H₄³⁺ as an even chain: a two-sided bound from Temple's inequality, with the next level bounded by Sturmians

An electron moves around these fixed nuclei, with positions (x, y, z) in bohr:
  1: charge 1 at (0, 0, −2.7)
  2: charge 1 at (0, 0, −0.9)
  3: charge 1 at (0, 0, 0.9)
  4: charge 1 at (0, 0, 2.7)
E is the ground-state energy. In atomic units, without the constant repulsion between the nuclei, H = −∇²/2 + V, where V is the sum over the nuclei of −(charge)/(distance from the nucleus). Write Δ for ∇².
A variational calculation with many Gaussians gives E ≈ −1.9631 (computed). It guides the search, but the proof does not rely on it. The task is to bound E from both sides, without a basis set. Proved bounds are rounded outwards at each step, and the window comes from the printed bounds.

Let E₁ be the next level among states that are even in x, y and z, as the lowest one is. On these states (H − E)(H − E₁) ≥ 0, as no level lies between. For a trial state with mean ⟨H⟩ < E₁ and variance σ² = ⟨H²⟩ − ⟨H⟩², that gives
  ⟨H⟩ − σ²/(E₁ − ⟨H⟩) ≤ E ≤ ⟨H⟩ (Temple's inequality).
E₁ may be replaced by a proved lower bound that is still above ⟨H⟩, but not by a variational estimate, which is too high. So first bound E₁ from below.

Let T = (k² − ∇²)/2. By the Birman–Schwinger principle, H has as many levels below −k²/2 as −kT⁻¹V has eigenvalues above k. For one nucleus of charge Z, that operator's eigenvalues are Z/n, and its eigenfunctions are the Sturmians of shell n, which are hydrogen-like orbitals that all have the exponent k. Keep the shells n ≤ N on each nucleus, and raise its other eigenvalues to Z/(N + 1). In the inner product ⟨f|T|g⟩, that gives
  −kT⁻¹V ≤ C + F,
where the number C is the sum of Z/(N + 1) over the nuclei, and F is the sum of Z(1/n − 1/(N + 1)) times the projection on each shell that is kept. F has finite rank, so its eigenvalues are those of a small matrix of the Sturmians' overlaps. These are polynomials times exponentials, such as (1 + kR) exp(−kR) for two 1s Sturmians a distance R apart. If C plus F's second largest eigenvalue on these states is at most k, then E₁ ≥ −k²/2. Each step tries one more shell on each group of nuclei, up to N = 3, and keeps the best if it gains enough. Here are the smallest such k, rounded up, as shells are added, where N is listed for the groups of nuclei {1, 4} and {2, 3}:
  N | size of the matrix | C | k | F's two largest eigenvalues | −k²/2, rounded down
  1, 1 | 2 | 2.000 | 2.48 | 0.552, 0.480 | −3.08
  2, 1 | 4 | 1.667 | 2.22 | 0.690, 0.546 | −2.47
  1, 2 | 4 | 1.667 | 2.19 | 0.765, 0.514 | −2.40 (kept)
  2, 2 | 6 | 1.333 | 1.99 | 0.859, 0.655 | −1.99 (kept)
  1, 3 | 8 | 1.500 | 2.07 | 0.921, 0.565 | −2.15
  3, 2 | 10 | 1.167 | 1.9 | 0.960, 0.727 | −1.81
  2, 3 | 10 | 1.167 | 1.88 | 1.030, 0.713 | −1.77 (kept)
  3, 3 | 14 | 1.000 | 1.79 | 1.145, 0.789 | −1.61 (kept)
At k = 1.79, the condition was verified in interval arithmetic, which proves E₁ ≥ −1.61.

Terms that are alike share a coefficient, and are written as sums:
  Σ is over all the nuclei
  Σ_A is over nuclei 1 and 4
  Σ_K is over the pairs (1, 2) and (4, 3), 1.8 apart
  Σ_L is over the pair (2, 3), 1.8 apart
Inside a sum, a is the electron's distance from the first nucleus and b from the second. So |∇a| = 1 and Δa = 2/a, and c = ∇a·∇b is the cosine of the angle between the directions to the two nuclei. Also r² = x² + y² + z².

Now take ψ = P, with P a combination of Slater-like functions, so that Hψ = VP − ΔP/2. The variance is the mean square of Hψ/ψ − ⟨H⟩, the deviation of the local energy. The tables of regions show where that is large, but do not steer the search. Each round scans a fixed list of functions, with exponents and constants sized from the variational calculation, skipping any that are nearly combinations of those in use. Of the candidates that do not raise ⟨H⟩ too far, it keeps the one that gives the least σ². The others shown are sampled afterwards, favouring a low σ² or ⟨H⟩ but leaving out near-ties with the one kept. These rounds are only computed, and the last state is then treated rigorously.

Using the computed E, draw an exponent at random near 0.9√(−2E), and round it. Start with equal orbitals on all the nuclei, P = Σ(exp(−1.9a)).
Then ⟨H⟩ ≈ −1.687 and σ² ≈ 1.9. Temple's correction is about 1.9/0.077 ≈ 25.

Round 1. The variance comes from these regions:
  region | probability | share of σ² | mean deviation there
  within 0.5 of nucleus 1 or 4 | 12% | 50% | 1.8
  within 0.5 of nucleus 2 or 3 | 13% | 37% | 1.1
  in between | 73% | 13% | −0.5
  over 2 from every nucleus | 2% | under 0.5% | −0.6
Some of the candidates have these Laplacians:
  f = Σ_K((a − b)² exp(−0.95a − 0.95b)), Δf = Σ_K((4(a − b)/a − 1.9(a − b)²/a − 4(a − b)/b − 1.9(a − b)²/b + 4(1 − c) + 1.805(1 + c)(a − b)²) exp(−0.95a − 0.95b)).
  f = Σ_K(exp(−0.38a − 1.52b)), Δf = Σ_K((−0.76/a − 3.04/b + 0.1444(17 + 8c)) exp(−0.38a − 1.52b)).
  f = Σ_K(ab exp(−0.95a − 0.95b)), Δf = Σ_K((2a/b + 2b/a − 1.9a(2 + c) − 1.9b(2 + c) + 2c + 1.805ab(1 + c)) exp(−0.95a − 0.95b)).
  f = Σ_L((a + b) exp(−0.95a − 0.95b)), Δf = Σ_L((2/a − 1.9(a + b)/a + 2/b − 1.9(a + b)/b − 3.8(1 + c) + 1.805(1 + c)(a + b)) exp(−0.95a − 0.95b)).
  f = Σ_K((a + b) exp(−0.95a − 0.95b)), Δf = Σ_K((2/a − 1.9(a + b)/a + 2/b − 1.9(a + b)/b − 3.8(1 + c) + 1.805(1 + c)(a + b)) exp(−0.95a − 0.95b)).
  f = Σ_K(exp(−3a − 3b)), Δf = Σ_K((−6/a − 6/b + 18 + 18c) exp(−3a − 3b)).
  f = Σ_K(ab exp(−1.5a − 1.5b)), Δf = Σ_K((2a/b + 2b/a − 6a − 6b + 2c + 4.5ab − 3ac − 3bc + 4.5abc) exp(−1.5a − 1.5b)).
With the coefficients that minimize σ² for each of the 81 candidates, the results include:
  function | its coefficient | ⟨H⟩ | σ²
  Σ_K((a − b)² exp(−0.95a − 0.95b)) | −1.1 | −1.739 | 0.431
  Σ_K(exp(−0.38a − 1.52b)) | 31 | −1.840 | 0.689
  Σ_K(ab exp(−0.95a − 0.95b)) | 1.8 | −1.826 | 0.129
  Σ_L((a + b) exp(−0.95a − 0.95b)) | 5.6 | −1.936 | 0.0872
  Σ_K((a + b) exp(−0.95a − 0.95b)) | 3.3 | −1.854 | 0.0781
  Σ_K(exp(−3a − 3b)) | −31 | −1.688 | 1.65
  Σ_K(ab exp(−1.5a − 1.5b)) | 6.9 | −1.830 | 0.126
Keep Σ_K((a + b) exp(−0.95a − 0.95b)). Rounded, P = Σ(exp(−1.9a)) + 3 Σ_K((a + b) exp(−0.95a − 0.95b)).
Then ⟨H⟩ ≈ −1.855 and σ² ≈ 0.079. Temple's correction is about 0.079/0.25 ≈ 0.32.

Round 2. The variance comes from these regions:
  region | probability | share of σ² | mean deviation there
  within 0.5 of nucleus 1 or 4 | 5% | 13% | 0.29
  within 0.5 of nucleus 2 or 3 | 7% | 10% | −0.32
  in between | 82% | 75% | within ±0.005
  over 2 from every nucleus | 6% | 2% | 0.08
Some of the candidates have these Laplacians:
  f = Σ_L(exp(−0.95a − 0.95b)), Δf = Σ_L((−1.9/a − 1.9/b + 1.805(1 + c)) exp(−0.95a − 0.95b)).
  f = Σ_K((b² − a²) exp(−6b)), Δf = Σ_K((12a²/b − 36b − 36a² + 24ac + 36b²) exp(−6b)).
  f = Σ_L(exp(−0.38a − 1.52b) + exp(−1.52a − 0.38b)), Δf = Σ_L((−0.76/a − 3.04/b + 0.1444(17 + 8c)) exp(−0.38a − 1.52b) + (−3.04/a − 0.76/b + 0.1444(17 + 8c)) exp(−1.52a − 0.38b)).
  f = Σ_L(b² exp(−1.9a) + a² exp(−1.9b)), Δf = Σ_L((6 − 3.8b²/a + 3.61b² − 7.6bc) exp(−1.9a) + (6 − 3.8a²/b + 3.61a² − 7.6ac) exp(−1.9b)).
With the coefficients that minimize σ² for each of the 80 candidates, the results include:
  function | its coefficient | ⟨H⟩ | σ²
  Σ_L(exp(−0.95a − 0.95b)) | 8.3 | −1.937 | 0.0363
  Σ_K((b² − a²) exp(−6b)) | no gain (meaning under about 1%)
  Σ_L(exp(−0.38a − 1.52b) + exp(−1.52a − 0.38b)) | 5.0 | −1.931 | 0.0431
  Σ_L(b² exp(−1.9a) + a² exp(−1.9b)) | no gain
Keep Σ_L(exp(−0.95a − 0.95b)). Rounded, P = Σ(exp(−1.9a)) + 3 Σ_K((a + b) exp(−0.95a − 0.95b)) + 8 Σ_L(exp(−0.95a − 0.95b)).
Then ⟨H⟩ ≈ −1.94 and σ² ≈ 0.037. Temple's correction is about 0.037/0.33 ≈ 0.11.

Round 3. The variance comes from these regions:
  region | probability | share of σ² | mean deviation there
  within 0.5 of nucleus 1 or 4 | 3% | 13% | 0.24
  within 0.5 of nucleus 2 or 3 | 10% | 18% | −0.13
  in between | 82% | 66% | within ±0.005
  over 2 from every nucleus | 5% | 3% | 0.06
Some of the candidates have these Laplacians:
  f = Σ_A(exp(−1.9a)), Δf = Σ_A((3.61 − 3.8/a) exp(−1.9a)).
  f = Σ_K(exp(−0.95a − 0.95b)), Δf = Σ_K((−1.9/a − 1.9/b + 1.805(1 + c)) exp(−0.95a − 0.95b)).
  f = Σ_K((b − a) exp(−1.9b)), Δf = Σ_K((−2/a + 2/b − 3.8(b − a)/b + 3.8(c − 1) + 3.61(b − a)) exp(−1.9b)).
  f = exp(−1.9√(1 + r²)), Δf = (3.61r²/(1 + r²) + 1.9r²/((1 + r²)√(1 + r²)) − 5.7/√(1 + r²)) exp(−1.9√(1 + r²)).
  f = Σ_K(exp(−0.95a − 0.95b)/(a + b)), Δf = Σ_K((−1.9/(a(a + b)) − 1.9/(b(a + b)) + 1.805(1 + c)/(a + b) − 2/(a(a + b)²) − 2/(b(a + b)²) + 3.8(1 + c)/(a + b)² + 4(1 + c)/(a + b)³) exp(−0.95a − 0.95b)).
With the coefficients that minimize σ² for each of the 79 candidates, the results include:
  function | its coefficient | ⟨H⟩ | σ²
  Σ_A(exp(−1.9a)) | −0.39 | −1.943 | 0.0311
  Σ_K(exp(−0.95a − 0.95b)) | 4.7 | −1.943 | 0.0246
  Σ_K((b − a) exp(−1.9b)) | no gain
  exp(−1.9√(1 + r²)) | −1.4 | −1.937 | 0.0357
  Σ_K(exp(−0.38a − 1.52b)) | 3.0 | −1.951 | 0.0210
  Σ_K(exp(−0.95a − 0.95b)/(a + b)) | 5.1 | −1.943 | 0.0246
Keep Σ_K(exp(−0.38a − 1.52b)). Rounded, P = Σ(exp(−1.9a)) + 4 Σ_K((a + b) exp(−0.95a − 0.95b)) + 13 Σ_L(exp(−0.95a − 0.95b)) + 3 Σ_K(exp(−0.38a − 1.52b)).
Then ⟨H⟩ ≈ −1.952 and σ² ≈ 0.021. Temple's correction is about 0.021/0.34 ≈ 0.062.

Round 4. The variance comes from these regions:
  region | probability | share of σ² | mean deviation there
  within 0.5 of nucleus 1 or 4 | 2% | 6% | −0.08
  within 0.5 of nucleus 2 or 3 | 11% | 25% | 0.07
  in between | 82% | 65% | −0.01
  over 2 from every nucleus | 5% | 4% | 0.02
Some of the candidates have these Laplacians:
  f = Σ_A(a exp(−6a)), Δf = Σ_A((2/a − 24 + 36a) exp(−6a)).
  f = Σ_L(exp(−0.95a − 0.95b)/(a + b)), Δf = Σ_L((−1.9/(a(a + b)) − 1.9/(b(a + b)) + 1.805(1 + c)/(a + b) − 2/(a(a + b)²) − 2/(b(a + b)²) + 3.8(1 + c)/(a + b)² + 4(1 + c)/(a + b)³) exp(−0.95a − 0.95b)).
  f = z² exp(−1.9√(1 + r²))/(1 + r²), Δf = (2/(1 + r²) − 13.3z²/((1 + r²)√(1 + r²)) − 14z²/(1 + r²)² + 3.61r²z²/(1 + r²)² + 9.5r²z²/((1 + r²)²√(1 + r²)) + 8r²z²/(1 + r²)³) exp(−1.9√(1 + r²)).
  f = Σ_K(b exp(−1.9a)), Δf = Σ_K((2/b − 3.8b/a + 3.61b − 3.8c) exp(−1.9a)).
With the coefficients that minimize σ² for each of the 78 candidates, the results include:
  function | its coefficient | ⟨H⟩ | σ²
  Σ_A(a exp(−6a)) | no gain
  Σ_L(exp(−0.95a − 0.95b)/(a + b)) | −15 | −1.9606 | 0.00650
  Σ_L((a + b) exp(−0.95a − 0.95b)) | 4.8 | −1.9617 | 0.00393
  z² exp(−1.9√(1 + r²))/(1 + r²) | 3.3 | −1.9520 | 0.0202
  Σ_K(b exp(−1.9a)) | no gain
Keep Σ_L((a + b) exp(−0.95a − 0.95b)). Rounded, P = Σ(exp(−1.9a)) + 2.4 Σ_K((a + b) exp(−0.95a − 0.95b)) + 8 Σ_L(exp(−0.95a − 0.95b)) + 4 Σ_K(exp(−0.38a − 1.52b)) + 5 Σ_L((a + b) exp(−0.95a − 0.95b)).
Then ⟨H⟩ ≈ −1.962 and σ² ≈ 0.0040. Temple's correction is about 0.0040/0.35 ≈ 0.011.

Round 5. The variance comes from these regions:
  region | probability | share of σ² | mean deviation there
  within 0.5 of nucleus 1 or 4 | 1% | 24% | −0.18
  within 0.5 of nucleus 2 or 3 | 12% | 14% | −0.02
  in between | 82% | 56% | within ±0.005
  over 2 from every nucleus | 5% | 6% | 0.06
Some of the candidates have these Laplacians:
  f = z² exp(−3√(1 + r²)), Δf = (2 + 9r²z²/(1 + r²) + 3r²z²/((1 + r²)√(1 + r²)) − 21z²/√(1 + r²)) exp(−3√(1 + r²)).
  f = Σ_K((a + b)² exp(−0.95a − 0.95b)), Δf = Σ_K((4(a + b)/a − 1.9(a + b)²/a + 4(a + b)/b − 1.9(a + b)²/b + 4(1 + c) − 7.6(1 + c)(a + b) + 1.805(1 + c)(a + b)²) exp(−0.95a − 0.95b)).
  f = Σ_K(exp(−1.9b)/(1 + a)), Δf = Σ_K((−3.8/(b(1 + a)) + 3.61/(1 + a) − 2/(a(1 + a)²) + 3.8c/(1 + a)² + 2/(1 + a)³) exp(−1.9b)).
  f = Σ_K(exp(−1.52a − 0.38b)), Δf = Σ_K((−3.04/a − 0.76/b + 0.1444(17 + 8c)) exp(−1.52a − 0.38b)).
With the coefficients that minimize σ² for each of the 77 candidates, the results include:
  function | its coefficient | ⟨H⟩ | σ²
  z² exp(−3√(1 + r²)) | 7.9 | −1.96196 | 0.00325
  Σ_K(exp(−0.95a − 0.95b)) | 3.4 | −1.96277 | 0.00127
  Σ_K((a + b)² exp(−0.95a − 0.95b)) | −0.39 | −1.96279 | 0.00144
  Σ_K(exp(−1.9b)/(1 + a)) | −4.8 | −1.96248 | 0.00256
  Σ_A(exp(−1.9a)) | −22 | −1.96250 | 0.00245
  Σ_K(exp(−1.52a − 0.38b)) | 7.9 | −1.96275 | 0.00118
Keep Σ_K(exp(−1.52a − 0.38b)). Rounded, P = Σ(exp(−1.9a)) + 6.6 Σ_K((a + b) exp(−0.95a − 0.95b)) + 36 Σ_L(exp(−0.95a − 0.95b)) + 20 Σ_K(exp(−0.38a − 1.52b)) + 17 Σ_L((a + b) exp(−0.95a − 0.95b)) + 8 Σ_K(exp(−1.52a − 0.38b)).
Then ⟨H⟩ ≈ −1.9627 and σ² ≈ 0.0012. Temple's correction is about 0.0012/0.35 ≈ 0.0034.

Round 6. The variance comes from these regions:
  region | probability | share of σ² | mean deviation there
  within 0.5 of nucleus 1 or 4 | 2% | 1% | −0.003
  within 0.5 of nucleus 2 or 3 | 12% | 36% | −0.02
  in between | 82% | 59% | 0.001
  over 2 from every nucleus | 4% | 4% | 0.026
Some of the candidates have these Laplacians:
  f = exp(−1.9√(3 + r²)), Δf = (3.61r²/(3 + r²) + 1.9r²/((3 + r²)√(3 + r²)) − 5.7/√(3 + r²)) exp(−1.9√(3 + r²)).
  f = Σ_K(exp(−0.95a − 1.9b)), Δf = Σ_K((−1.9/a − 3.8/b + 0.9025(5 + 4c)) exp(−0.95a − 1.9b)).
  f = z² exp(−3√(3 + r²)), Δf = (2 + 9r²z²/(3 + r²) + 3r²z²/((3 + r²)√(3 + r²)) − 21z²/√(3 + r²)) exp(−3√(3 + r²)).
With the coefficients that minimize σ² for each of the 75 candidates, the results include:
  function | its coefficient | ⟨H⟩ | σ²
  exp(−1.9√(3 + r²)) | −510 | −1.96287 | 4.84×10⁻⁴
  Σ_A(a exp(−6a)) | no gain
  Σ_K(exp(−0.95a − 1.9b)) | 94 | −1.96302 | 2.63×10⁻⁴
  Σ_K(b exp(−1.9a)) | −0.24 | −1.96277 | 0.00108
  Σ_K((a − b)² exp(−0.95a − 0.95b)) | no gain
  z² exp(−3√(3 + r²)) | 170 | −1.96296 | 5.41×10⁻⁴
Keep Σ_K(exp(−0.95a − 1.9b)). Rounded, P = Σ(exp(−1.9a)) − 17 Σ_K((a + b) exp(−0.95a − 0.95b)) − 147 Σ_L(exp(−0.95a − 0.95b)) − 150 Σ_K(exp(−0.38a − 1.52b)) − 73 Σ_L((a + b) exp(−0.95a − 0.95b)) − 52 Σ_K(exp(−1.52a − 0.38b)) + 94 Σ_K(exp(−0.95a − 1.9b)).
Then ⟨H⟩ ≈ −1.96302 and σ² ≈ 2.7×10⁻⁴. Temple's correction is about 2.7×10⁻⁴/0.35 ≈ 7.7×10⁻⁴.
One more round still finds a gain, but only six rounds were planned, so stop here.

For the last state kept, integration with interval arithmetic on boxes, with separate bounds at the nuclei and far away, gives −1.963055 ≤ ⟨H⟩ ≤ −1.962992 and σ² ≤ 2.67×10⁻⁴. Temple's correction is at most 2.67×10⁻⁴/0.352 ≤ 7.59×10⁻⁴, which proves −1.963814 ≤ E ≤ −1.962992, a window of 8.2×10⁻⁴.